Is there a gap in a qutrit chain with the moves 01 ↔ 10 and 12 ↔ 21?

Each site of an infinite chain has the states |0⟩, |1⟩, |2⟩, and H = Σhᵢ, where hᵢ acts on 2 consecutive sites as P₁ + P₂ + P₃, with orthogonal projectors on
P₁: 3|01⟩ − 2|10⟩
P₂: |12⟩ − |21⟩
P₃: the span of |02⟩, |20⟩
Bound Δ, the infimum of the positive spectrum over all finite defects and domain walls between zero-energy states.

Lower bounds on the levels εₘ are rounded down.

The moves conserve the counts N(1) and N(2). Up to period 3, the repeating patterns on which no term acts are 0, 1 and 2.

On 3 sites, h₁+h₂ splits the strings on which it acts into connected classes:
001 010 100 (and 1 more with this spectrum): [[9,−6,0], [−6,13,−6], [0,−6,4]]/13, eigenvalues 0, 7/13, 19/13
002 (and 3 more with this spectrum): 1
012 021 102: [[31,−13,−12], [−13,39,0], [−12,0,34]]/26, characteristic polynomial (x − 2)(13x² − 26x + 11), eigenvalues (13 − √26)/13, (13 + √26)/13, 2
020 (and 1 more with this spectrum): 2
112 121 211 (and 1 more with this spectrum): [[1,−1,0], [−1,2,−1], [0,−1,1]]/2, eigenvalues 0, 1/2, 3/2
120 201 210: [[39,0,−13], [0,44,−12], [−13,−12,21]]/26, characteristic polynomial (x − 2)(26x² − 52x + 17), eigenvalues (26 − 3√26)/26, (26 + 3√26)/26, 2

Lower bounds. Let εₘ be the least nonzero level of m consecutive terms with open ends. Terms more than 1 apart commute, so their products are ≥ 0, and ‖h‖ ≤ 1. Squaring the block and adding its translates, as Knabe did, then gives Δ ≥ (mεₘ − 1)/(m − 1), which no length below makes positive. A semidefinite program also looks for a γ for which H² − γH splits into positive m-term pieces and positive distant products, so Δ ≥ γ.
m | largest matrix | εₘ ≥ | in the class of | unknowns in the program | γ | seconds
2 | 3 | 0.4116 | 120 | 4 | fails (≈ −0.031) | 0.01
3 | 6 | 0.2094 | 1120 | 30 | fails (≈ −0.0076) | 0.04
4 | 10 | 0.1216 | 11120 | 170 | fails (≈ −0.0016) | 0.09
5 | 20 | 0.0772 | 111120 | – | not run | 0.06
6 | 35 | 0.0524 | 1111120 | – | not run | 0.1
7 | 70 | 0.0374 | 11111120 | – | not run | 0.4

Upper bounds. H maps a finite defect in such patterns only to other shapes and positions of it, and any positive level among these is at least Δ (z is the Bloch phase per step, tried at ±1). A search of hundreds of defects for low levels gave these examples:
- …000 1 000… only hops, in steps of 1. On it 13H = 13 − 6z − 6z⁻¹. At z = 1 this is 1/13.
- …111 2 111… only hops, in steps of 1. On it 2H = 2 − z − z⁻¹. Its rank is 0 at z = 1 but 1 at z = −1. So a band rises continuously from zero, as about 0.50 times the squared change in wave number.

Hence Δ = 0, and no block of any length could give a positive bound.